Stacking of close-packed layers, with J₁, J₂, J₃, J₄ and K

An infinite stack of close-packed layers has each layer in position A, B or C, unlike the one below. Let σᵢ = +1 if the step to layer i is A→B, B→C or C→A, and −1 otherwise. The energy is the sum over i of w = −J₁σᵢ₋₁σᵢ − J₂σᵢ₋₂σᵢ − J₃σᵢ₋₃σᵢ − J₄σᵢ₋₄σᵢ − Kσᵢ₋₃σᵢ₋₂σᵢ₋₁σᵢ. Bound the least energy per layer, E₀, over all sequences, for (J₁, J₂, J₃, J₄, K) = (−4, −4, −3, −3, 1), (3, 1, −2, −1, 1) and (3, −6, 1, −2, −2).

Call a layer h if its two neighbours have the same position, and c otherwise. Then σ changes sign exactly at the h layers, so the letters fix every term. A sequence is a walk v → v′ on 8 states, the last three symbols, and w(x) is the cost of appending x. For any function u, u(v′) − u(v) telescopes, so E₀ ≥ min [w + u(v′) − u(v)] over all steps. Any cycle's mean cost is an upper bound, and the best u reaches the minimum mean cycle.

For (−4, −4, −3, −3, 1), no step is cheaper than appending h to ccc, so E₀ ≥ −4 − 4 − 3 − 3 + 1 = −13.

v | w(c) | w(h)
ccc | 13 | −13
cch | −7 | 7
chc | 3 | −3
chh | 7 | −7
hcc | 7 | −7
hch | −1 | 1
hhc | 9 | −9
hhh | 1 | −1

Write the state as abd, with c = +1 and h = −1. A linear program finds the best polynomial u of each degree.
Karp's algorithm finds the cycle (cch) = 6H, which gives E₀ ≤ −11/3. Gaps are relative to the full range of the energy per layer, from the minimum to the maximum mean cycle, 50/3.
Degree 1, 3 coefficients: u = (−8b − 9d)/2 gives E₀ ≥ −8, a gap of 26%.
Degree 2, 6 coefficients: u = (9ad − 25a − 45b − 42d − 20ab − 17bd)/12 gives E₀ ≥ −14/3, a gap of 6.0%.
Degree 3, 7 coefficients: u = (3ad − 27a − 33b − 39d − 23ab − 31bd − 17abd)/12 gives E₀ ≥ −11/3. Then no excess Δ = w + u(v′) − u(v) + 11/3 is negative:

v | u | Δ(c) | Δ(h)
ccc | −167/12 | 50/3 | 14/3
cch | 1/12 | 0 | 12
chc | 41/12 | 0 | 10/3
chh | 17/12 | 10 | 2/3
hcc | −13/4 | 0 | 0
hch | 73/12 | 0 | 0
hhc | 3/4 | 26/3 | 0
hhh | 65/12 | 0 | 8/3

Δ vanishes along cch → chc → hcc → cch, which repeats (cch), the polytype 6H with layers ABCACB, so E₀ = (J₂ + 3J₃ + J₄ + K − J₁)/3 = −11/3. No other cycle ties. A cheapest fault, …(cch) chcch (cch)…, pays 10/3 on chc → hch. Now vary J₂ alone. As E₀ is concave, certificates at the crossings and limits (not shown) prove the whole table.

a ground state | E₀ | range
(ch) = 4H | 2 + J₂ | J₂ ≤ −13/2
(cch) = 6H | (J₂ − 7)/3 | −13/2 ≤ J₂ ≤ −7/2
(chhh) = 8H | −7/2 | −7/2 ≤ J₂ ≤ −3/2
(h) = 2H | −5 − J₂ | J₂ ≥ −3/2

For (3, 1, −2, −1, 1), no step is cheaper than appending c to cch, so E₀ ≥ −3 + 1 − 2 − 1 − 1 = −6.

v | w(c) | w(h)
ccc | −2 | 2
cch | −6 | 6
chc | −6 | 6
chh | 2 | −2
hcc | −4 | 4
hch | −4 | 4
hhc | −4 | 4
hhh | 0 | 0

Degree 1, 3 coefficients: u = (a + 6b + 11d)/4 gives E₀ ≥ −7/2. Then no excess Δ = w + u(v′) − u(v) + 7/2 is negative:

v | u | Δ(c) | Δ(h)
ccc | 9/2 | 3/2 | 0
cch | −1 | 0 | 13/2
chc | 3/2 | 0 | 13/2
chh | −4 | 21/2 | 1
hcc | 4 | 0 | 5/2
hch | −3/2 | 5/2 | 5
hhc | 1 | 5/2 | 5
hhh | −9/2 | 9 | 7/2

Δ vanishes along cch → chc → hcc → ccc → cch, which repeats (ccch), the polytype 8H with layers ABCABACB, so E₀ = (J₃ + 2J₄ − J₁)/2 = −7/2. No other cycle ties. A cheapest fault, …(ccch) cccch (ccch)…, pays 3/2 on ccc → ccc. Now vary K alone.

a ground state | E₀ | range
(cchh) = 12R | 1 + K | K ≤ −6
(cch) = 6H | (K − 9)/3 | −6 ≤ K ≤ −3/2
(ccch) = 8H | −7/2 | −3/2 ≤ K ≤ 5/2
(c) = 3C | −1 − K | K ≥ 5/2

For (3, −6, 1, −2, −2), no step is cheaper than appending c to hhh, so E₀ ≥ −3 − 6 − 1 − 2 − 2 = −14.

v | w(c) | w(h)
ccc | 6 | −6
cch | −8 | 8
chc | 0 | 0
chh | −10 | 10
hcc | 2 | −2
hch | −4 | 4
hhc | 4 | −4
hhh | −14 | 14

Karp's algorithm finds the cycle (cch) = 6H, which gives E₀ ≤ −10/3. Gaps are relative to the full range, 52/3.
Degree 1, 3 coefficients: u = 2d gives E₀ ≥ −10, a gap of 38%.
Degree 2, 6 coefficients: u = (3b + 6d − 6ab − 2ad − 10bd)/3 gives E₀ ≥ −10/3. Then no excess Δ = w + u(v′) − u(v) + 10/3 is negative:

v | u | Δ(c) | Δ(h)
ccc | −3 | 28/3 | 4/3
cch | 1 | 0 | 20/3
chc | 17/3 | 0 | 4/3
chh | −11/3 | 0 | 8
hcc | 7/3 | 0 | 0
hch | 11/3 | 4/3 | 0
hhc | 3 | 20/3 | 0
hhh | −9 | 4/3 | 52/3

Δ vanishes along cch → chc → hcc → cch, which repeats (cch), the polytype 6H with layers ABCACB, so E₀ = (J₂ + 3J₃ + J₄ + K − J₁)/3 = −10/3. The only other such cycle, (chh) = 9R, shares no state with it, so there is no residual entropy. Now vary J₂ alone.

a ground state | E₀ | range
(ch) = 4H | 4 + J₂ | J₂ ≤ −8
(cch) = 6H | (J₂ − 4)/3 | −8 ≤ J₂ ≤ −5
(ccch) = 8H | −3 | −5 ≤ J₂ ≤ 3
(c) = 3C | −J₂ | J₂ ≥ 3